Infinite repulsion and resonating singlets on a graph of seven sites and eleven bonds

N electrons, at most one to a site, have the one-particle Hamiltonian T for each spin. Enclose the lowest eigenvalue E₀ for
  (a) T = (−c₁†c₂ − 2c₁†c₃ − 2c₁†c₄ − 2c₂†c₃ − 2c₂†c₄ − c₂†c₅ − 2c₂†c₆ − 5c₃†c₄ − c₃†c₇ − c₄†c₇ − 2c₅†c₆ + h.c.) − 2c₂†c₂ − 8c₃†c₃ − 8c₄†c₄ − 6c₆†c₆; N = 6
  (b) T = (−c₁†c₂ − c₁†c₃ − c₁†c₄ − c₂†c₃ − c₂†c₄ − c₂†c₅ − c₂†c₆ − 2c₃†c₄ − c₃†c₇ − c₄†c₇ − c₅†c₆ + h.c.) − 2c₂†c₂ − 2c₃†c₃ − 2c₄†c₄; N = 6
  (c) T = (−c₁†c₂ − c₁†c₃ − c₁†c₄ − c₂†c₃ − c₂†c₄ − c₂†c₅ − c₂†c₆ − 2c₃†c₄ − c₃†c₇ − c₄†c₇ − c₅†c₆ + h.c.) − c₂†c₂ − c₃†c₃ − c₄†c₄; N = 6
  (d) T = (−2c₁†c₂ − c₁†c₃ − c₁†c₄ − 2c₂†c₃ − 2c₂†c₄ − 2c₂†c₅ + 2c₂†c₆ − 2c₃†c₄ − 2c₃†c₇ − 2c₄†c₇ + c₅†c₆ + h.c.) + c₁†c₁ − 15c₂†c₂ − c₃†c₃ − c₄†c₄ − c₆†c₆ − 5c₇†c₇; N = 6

Bounds are rounded outwards (lower ones down, upper ones up). Percentages come from the rounded numbers as printed.

(a) Let P remove double occupancy, so that the Hamiltonian is H = PTP, summed over spins. For b = Σ vᵢcᵢ, the positive operator bPb†, summed over spins, acts as 2Σ vᵢ²(1 − nᵢ) minus the cross terms of b†b (Brandt and Giesekus). With b = c₁ + c₂ + 2c₃ + 2c₄, c₂ + c₅ + 2c₆, c₃ + c₄ + c₇, the vᵢ² add to (1, 2, 5, 5, 1, 4, 1), and
  H = Σ bPb† − 38 + 2n₁ + 2n₂ + 2n₃ + 2n₄ + 2n₅ + 2n₆ + 2n₇.
Filling the six sites with the smallest coefficients gives E₀ ≥ −38 + 12 = −26.

Apply every b† of both spins to the vacuum, and then P. Each Pb† annihilates the result, since Pb†P = Pb† and b†² = 0. Up to a common factor, each b†↑b†↓ places one singlet (i,j) = (c†ᵢ↑c†ⱼ↓ + c†ⱼ↑c†ᵢ↓)/√2 with amplitude vᵢvⱼ. Two coverings of the same sites form loops together, and overlap by (−½)^(N/2 − loops). Each row collects the coverings with the same empty sites:
empty sites | state | squared norm
1 | 4(2,3)(4,7)(5,6) + 4(2,4)(3,7)(5,6) | 16 + 16 − 16 = 16
2 | 4(1,3)(4,7)(5,6) + 4(1,4)(3,7)(5,6) | 16 + 16 − 16 = 16
3 | 2(1,2)(4,7)(5,6) | 4
4 | 2(1,2)(3,7)(5,6) | 4
5 | 4(1,3)(2,6)(4,7) + 4(1,4)(2,6)(3,7) | 16 + 16 − 16 = 16
6 | 2(1,3)(2,5)(4,7) + 2(1,4)(2,5)(3,7) | 4 + 4 − 4 = 4
7 | 2(1,2)(3,4)(5,6) | 4
This state is not zero, the squares vanish on it, and it leaves only the costliest sites empty. The bounds meet, so E₀ = −26.

(b) With b = c₁ + c₂ + c₃ + c₄, c₂ + c₅ + c₆, c₃ + c₄ + c₇, the vᵢ² add to (1, 2, 2, 2, 1, 1, 1), and
  H = Σ bPb† − 20 + 2n₁ + 2n₂ + 2n₃ + 2n₄ + 2n₅ + 2n₆ + 2n₇.
Filling the six sites with the smallest coefficients gives E₀ ≥ −20 + 12 = −8.

The projected product has the parts
empty sites | state | squared norm
1 | (2,3)(4,7)(5,6) + (2,4)(3,7)(5,6) | 1 + 1 − 1 = 1
2 | (1,3)(4,7)(5,6) + (1,4)(3,7)(5,6) | 1 + 1 − 1 = 1
3 | (1,2)(4,7)(5,6) | 1
4 | (1,2)(3,7)(5,6) | 1
5 | (1,3)(2,6)(4,7) + (1,4)(2,6)(3,7) | 1 + 1 − 1 = 1
6 | (1,3)(2,5)(4,7) + (1,4)(2,5)(3,7) | 1 + 1 − 1 = 1
7 | (1,2)(3,4)(5,6) | 1
This state is not zero, the squares vanish on it, and it leaves only the costliest sites empty. The bounds meet, so E₀ = −8.

(c) With b = c₁ + c₂ + c₃ + c₄, c₂ + c₅ + c₆, c₃ + c₄ + c₇, the vᵢ² add to (1, 2, 2, 2, 1, 1, 1), and
  H = Σ bPb† − 20 + 2n₁ + 3n₂ + 3n₃ + 3n₄ + 2n₅ + 2n₆ + 2n₇.
Filling the six sites with the smallest coefficients gives E₀ ≥ −20 + 14 = −6.

The projected product has the parts
empty sites | state | squared norm
1 | (2,3)(4,7)(5,6) + (2,4)(3,7)(5,6) | 1 + 1 − 1 = 1
2 | (1,3)(4,7)(5,6) + (1,4)(3,7)(5,6) | 1 + 1 − 1 = 1
3 | (1,2)(4,7)(5,6) | 1
4 | (1,2)(3,7)(5,6) | 1
5 | (1,3)(2,6)(4,7) + (1,4)(2,6)(3,7) | 1 + 1 − 1 = 1
6 | (1,3)(2,5)(4,7) + (1,4)(2,5)(3,7) | 1 + 1 − 1 = 1
7 | (1,2)(3,4)(5,6) | 1
The squares vanish on this state. Its energy is the rest of H with every nᵢ = 1, less the empty sites' coefficients averaged by these norms: ⟨H⟩ = −3 − (4·2 + 3·3)/7 = −38/7 ≤ −5.4285.

Hence −6 ≤ E₀ ≤ −5.4285, a gap of 24% of the trial energy's depth below the best single configuration (at −3). Numerically (uncertified) E₀ ≈ −5.5281, so the lower bound has 83% of the slack.

(d) With b = c₁ + 2c₂ + c₃ + c₄, 2c₂ + c₅ − c₆, c₃ + c₄ + 2c₇, the vᵢ² add to (1, 8, 2, 2, 1, 1, 4), and
  H = Σ bPb† − 38 + 3n₁ + n₂ + 3n₃ + 3n₄ + 2n₅ + n₆ + 3n₇.
Filling the six sites with the smallest coefficients gives E₀ ≥ −38 + 13 = −25.

The projected product has the parts
empty sites | state | squared norm
1 | −4(2,3)(4,7)(5,6) − 4(2,4)(3,7)(5,6) | 16 + 16 − 16 = 16
2 | −2(1,3)(4,7)(5,6) − 2(1,4)(3,7)(5,6) | 4 + 4 − 4 = 4
3 | −4(1,2)(4,7)(5,6) | 16
4 | −4(1,2)(3,7)(5,6) | 16
5 | −4(1,3)(2,6)(4,7) − 4(1,4)(2,6)(3,7) | 16 + 16 − 16 = 16
6 | 4(1,3)(2,5)(4,7) + 4(1,4)(2,5)(3,7) | 16 + 16 − 16 = 16
7 | −2(1,2)(3,4)(5,6) | 4
So ⟨H⟩ = −22 − (52·3 + 20 + 16·2)/88 = −268/11 ≤ −24.3636.

Hence −25 ≤ E₀ ≤ −24.3636, a gap of 47% of the trial energy's depth below the best single configuration (at −23). Numerically E₀ ≈ −24.7989, so the upper bound has 68% of the slack.